The 5gγ level of Li²⁺ beside an antiproton at R = 6 bohr

An electron in ℝ³ has H = −½Δ − 3/r_A + 1/r_B in atomic units, with A and B fixed 6 apart. In ξ = (r_A+r_B)/6 and η = (r_B−r_A)/6, 5gγ has axial angular momentum m = 4, no node in ξ and no node in η. We enclose the 5gγ eigenvalue E.

Bounds are rounded outwards (lower ones down, upper ones up). Gaps and percentages come from the printed numbers, unless stated otherwise.

At R = 0 the level is the 5g state of charge 2, at −2/25. At large R, 5gγ becomes A's n = 5 parabolic state with n₁ = 0, n₂ = 0, at −9/50.

With E = −(1/18)p², 2r_Ar_B(H−E) splits into
X = −∂(ξ²−1)∂ + 16/(ξ²−1) + p²(ξ²−1) − 12ξ on ξ > 1 and Y = −∂(1−η²)∂ + 16/(1−η²) + p²(1−η²) − 24η on |η| < 1.
Let α be X's lowest eigenvalue, and β Y's lowest. Both grow with p, and they cancel at the p of 5gγ. So any p and λ with α ≥ λ ≥ −β prove E ≥ −(1/18)p², and the reverse inequalities prove the reverse.

For a lower bound take p = 1.3 and λ = −16.5, and put ν = 12/2p = 60/13 and x = 2.6(ξ−1). Expand in Laguerre functions, f = x² e^(−x/2) Σ cₖLₖ⁽⁴⁾(x), whose squared norms go as the binomials C(k+4,4). X is the diagonal 5.2(k+5/2) − ν(ν−1) − 12, plus D†D with D = x d/dx + x/2 − 47/13, minus 20.8/(x+5.2). D†D is a sum of squares that link neighbouring k. The last term is −4 plus more squares, since f²x/(x+5.2) is the minimum of (f−d)² + xd²/5.2 over a second series d with coefficients dₖ. Dropping the squares that reach k ≥ 2 can only lower X + 16.5. It leaves a diagonal tail ≥ 7.21 and this form, exact in the proof and rounded here:
−3.186c₀² + 10.07c₁² + (1.615c₀ + 5c₁)² + 4(c₀ − d₀)² + 20(c₁ − d₁)² + 3.846(d₀ − d₁)².
Gaussian elimination, here and below on the exact form, gives the pivots 7.85 (d₀), 1.38 (c₀), 19.2 (d₁), 4.11 (c₁). Each negative one counts an eigenvalue under λ, and with no negative pivot, α ≥ −16.5.

On series Σ (2l+1)uₗPₗ⁽⁴⁾(η) of associated Legendre functions, Y − 16.5 has the form Σ C(l+4,8)[(2l+1)(l²+l−40.5)uₗ² + 24(l+5)(uₗ−uₗ₊₁)² + 1.69(l+5)(l+6)(uₗ−uₗ₊₂)²/(2l+3)]. Dropping the squares that reach l ≥ 8 leaves a tail ≥ 31.5 and this symmetric 4×4 band matrix:
l | diagonal | to l+1 | to l+2 | pivot
4 | 45.33 | −216 | −13.83 | 45.3
5 | 1465 | −2160 | −128.7 | 436
6 | 14931 | −11880 | – | 3560
7 | 50371 | – | – | 6186
With no negative pivot, β ≥ 16.5 and E ≥ −(1/18)(1.3)² ≥ −0.0939.

For an upper bound keep every square, but set the coefficients with k ≥ 2 or l ≥ 8 to zero, which can only raise α and β. At p = 1.285, λ = −16.75 and ν = 1200/257, X + 16.75 gives
−3.533c₀² + 8.036c₁² + (1.669c₀ + 5c₁)² + 5(0.6693c₁)² + 4(c₀ − d₀)² + 20(c₁ − d₁)² + 3.891(d₀ − d₁)² + 23.35d₁²,
which is about −0.75 at (d₀, c₀, d₁, c₁) = (3, 6, 0, −1), so α < −16.75. Y − 16.75 gives Σ C(l+4,8)[(2l+1)(l²+l−40.75)uₗ² + 24(l+5)(uₗ−uₗ₊₁)² + 1.651225(l+5)(l+6)(uₗ−uₗ₊₂)²/(2l+3)], which is about −11887 at (u₄, u₅, u₆, u₇) = (200, 40, 6, 1). So β < 16.75 and E < −0.0917.

Keeping N Laguerre and L Legendre terms, and tuning p, gives these bounds on E. The spreads are the distances between the two bounds on α, and on β, at the true p.
N | L | α spread | β spread | lower | upper | gap/(−E) | time
0 | 0 | – | – | −0.316 | none | – | 6 ms
2 | 2 | 0.09 | 13 | −0.174 | −0.088 | 93% | 8 ms
2 | 4 | 0.09 | 0.2 | −0.0933 | −0.0921 | 1.3% | 7 ms
3 | 6 | 0.0002 | 0.0002 | −0.0922374 | −0.0922355 | 0.0021% | 8 ms
4 | 8 | 5×10⁻⁶ | 9×10⁻⁸ | −0.092235870 | −0.092235851 | 2.1×10⁻⁵% | 7 ms
5 | 8 | 2×10⁻⁷ | 9×10⁻⁸ | −0.0922358601 | −0.0922358588 | 1.4×10⁻⁶% | 7 ms
The first row, with no squares, solves 10p + 6/p − 36/p² = 20. With long cuts but one whole group of squares omitted, the bound is −0.233 without 24(1−η) (153% too low), −0.1012 without the differences of the dₖ (9.7% too low), −0.0982 without p²(1−η²) (6.5% too low) and −0.0980 without D†D (6.2% too low).

Uncertified, the eigenfunctions of X and Y for 5gγ have ⟨ξ⟩ = 3.617, ⟨ξ²⟩ = 14.23, ⟨η⟩ = 0.358 and ⟨η²⟩ = 0.190. So ⟨1/r_A⟩ = (1/3)(3.617 + 0.358)/(14.23 − 0.190) = 0.0944, ⟨1/r_B⟩ = (1/3)(3.617 − 0.358)/(14.23 − 0.190) = 0.0774. Their unrounded values give ⟨−½Δ⟩ = 0.113 and, by the virial theorem, dE/dR = −0.0035.

Stretching the pair in 5gγ, cuts that reach a gap of 0.01% before rounding give:
R | p | N | L | E
3 | 0.61 | 3 | 5 | [−0.083381, −0.083379]
6 | 1.3 | 3 | 6 | [−0.092238, −0.092235]
10 | 2.3 | 3 | 7 | [−0.10711, −0.10709]
15 | 3.7 | 2 | 9 | [−0.12304, −0.12303]
25 | 6.7 | 2 | 11 | [−0.14229, −0.14227]
50 | 14 | 2 | 16 | [−0.16029, −0.16028]